Temple and Lehmann bounds for the Cornell potential for bottom–charm mesons in the s wave

In the continuum in three dimensions, H = −0.4∇² + V(r), in GeV and GeV⁻¹, for a reduced mass of 1.25, with V(r) = −0.25/r + 0.2r. Bound the lowest level E with ℓ = 0, using N-term polynomials in r times r e^(−0.8r) or in r² times r e^(−0.2r²) as reduced radial functions. Errors are relative to the kinetic energy.

Bounds are rounded outwards (lower ones down, upper ones up), and Temple's parameter ρ is rounded down. Errors and the gap come from the printed numbers.

Temple's bound, E ≥ ⟨H⟩ − σ²/(ρ − ⟨H⟩) with σ² = ⟨H²⟩ − ⟨H⟩², follows from (H − E)(H − ρ) ≥ 0. It needs a ρ above ⟨H⟩ and no higher than the rest of this sector's spectrum. Interval arithmetic shows V ≥ 1.2128 − 0.005553856/sinh²(0.28r) − 1.3582016 sech²(0.28r). That Pöschl–Teller potential, a constant plus 0.4[α²s(s − 1)/sinh²(αr) − α²b(b + 1) sech²(αr)] with α = 0.28, s = 0.77 and b = 6.1, adds 0.4[−α²(b − s − 2n)²] to that constant for n nodes. It therefore has its second level at 1.2128 + 0.4[−(0.28·3.33)²] ≈ 0.8651, so take ρ = 0.86. For reference, node counting gives 0.40746656 < E < 0.40746657, with a kinetic energy near 0.269. The tables give the N-term Ritz upper bound, that state's variance and Temple bound, and Lehmann's lower bound. Brackets give errors from the middle of the node count's interval.

For u = r e^(−0.8r), Hu/u = 0.39/r − 0.256 + 0.2r. ⟨1/r⟩ = 4/5 = 0.8 and ⟨r⟩ = 15/8 = 1.875, so ⟨H⟩ ≈ 0.431000. The square is 0.1521/r² − 0.19968/r + 0.221536 − 0.1024r + 0.04r², so ⟨H²⟩ ≈ 0.194688 − 0.159744 + 0.221536 − 0.192000 + 0.187500 ≈ 0.25198 and σ² ≈ 0.06622. Temple subtracts 0.06622/0.4290 ≈ 0.1544.
With u normalized and ru added, the matrices of 1, H and H² are S ≈ [[1, 1.875], [1.875, 4.6875]], H ≈ [[0.431, 0.8475], [0.8475, 2.86094]] and G ≈ [[0.25198, 0.323638], [0.323638, 2.31822]]. From the unrounded entries, Ritz's equation is λ² − 1.45333λ + 0.439303 ≈ 0. Lehmann's bound, the best Temple bound in the span, is the root below ρ of det(G − ρH − λ(H − ρS)), here λ² − 5.05144λ + 1.77153 ≈ 0.
N | Ritz | its σ² | its Temple bound | Lehmann
1 | 0.431 (8.7%) | 0.0662 | 0.276 (49%) | 0.276 (49%)
2 | 0.429 (8.0%) | 0.0903 | 0.219 (70%) | 0.379 (11%)
3 | 0.4137 (2.3%) | 0.0151 | 0.379 (11%) | 0.4042 (1.2%)
4 | 0.40797 (0.19%) | 0.00181 | 0.4039 (1.3%) | 0.4062 (0.47%)
6 | 0.40764 (0.064%) | 0.00157 | 0.4041 (1.3%) | 0.40694 (0.20%)
8 | 0.4074698 (0.0012%) | 0.0000341 | 0.407394 (0.027%) | 0.407443 (0.0088%)
At N = 8 (90 ms), the Ritz state's innermost 1% of probability carries 72% of σ², and its outermost 1% carries 15%. The node count's ρ = 0.909 would take Lehmann's bound to 0.4074595 (0.0026%).

For u = r e^(−0.2r²), Hu/u = −0.25/r + 0.48 + 0.2r − 0.064r². ⟨1/r⟩ = 0.4√10/√π ≈ 0.713650, ⟨r⟩ = √10/√π ≈ 1.78412 and ⟨r²⟩ = 15/4 = 3.75, so ⟨H⟩ ≈ 0.418412. The square is 0.0625/r² − 0.24/r + 0.1304 + 0.224r − 0.02144r² − 0.0256r³ + 0.004096r⁴, so ⟨H²⟩ ≈ 0.050000 − 0.171276 + 0.130400 + 0.399644 − 0.080400 − 0.228368 + 0.096000 ≈ 0.19600 and σ² ≈ 0.02093. Temple subtracts 0.02093/0.4416 ≈ 0.04740.
Adding r²u gives S ≈ [[1, 3.75], [3.75, 23.4375]], H ≈ [[0.418412, 1.63809], [1.63809, 15.2758]] and G ≈ [[0.196, 0.79046], [0.79046, 11.912]]. From the unrounded entries, Ritz's equation is λ² − 1.36497λ + 0.395544 ≈ 0. Lehmann's is λ² − 1.71229λ + 0.500032 ≈ 0.
N | Ritz | its σ² | its Temple bound | Lehmann
1 | 0.419 (4.3%) | 0.0209 | 0.371 (14%) | 0.371 (14%)
2 | 0.4175 (3.7%) | 0.0215 | 0.368 (15%) | 0.373 (13%)
3 | 0.4114 (1.5%) | 0.0166 | 0.374 (12%) | 0.385 (8.4%)
4 | 0.4103 (1.1%) | 0.0153 | 0.376 (12%) | 0.386 (8.0%)
6 | 0.4089 (0.53%) | 0.0128 | 0.380 (10%) | 0.388 (7.2%)
8 | 0.40837 (0.34%) | 0.0113 | 0.383 (9.1%) | 0.390 (6.5%)
At N = 8 (0.1 s), the Ritz state's innermost 1% of probability carries 80% of σ², and its outermost 1% carries 2%.

With ρ = 0.86, the tables give at best 0.407443 ≤ E ≤ 0.4074698, a gap of 0.010%.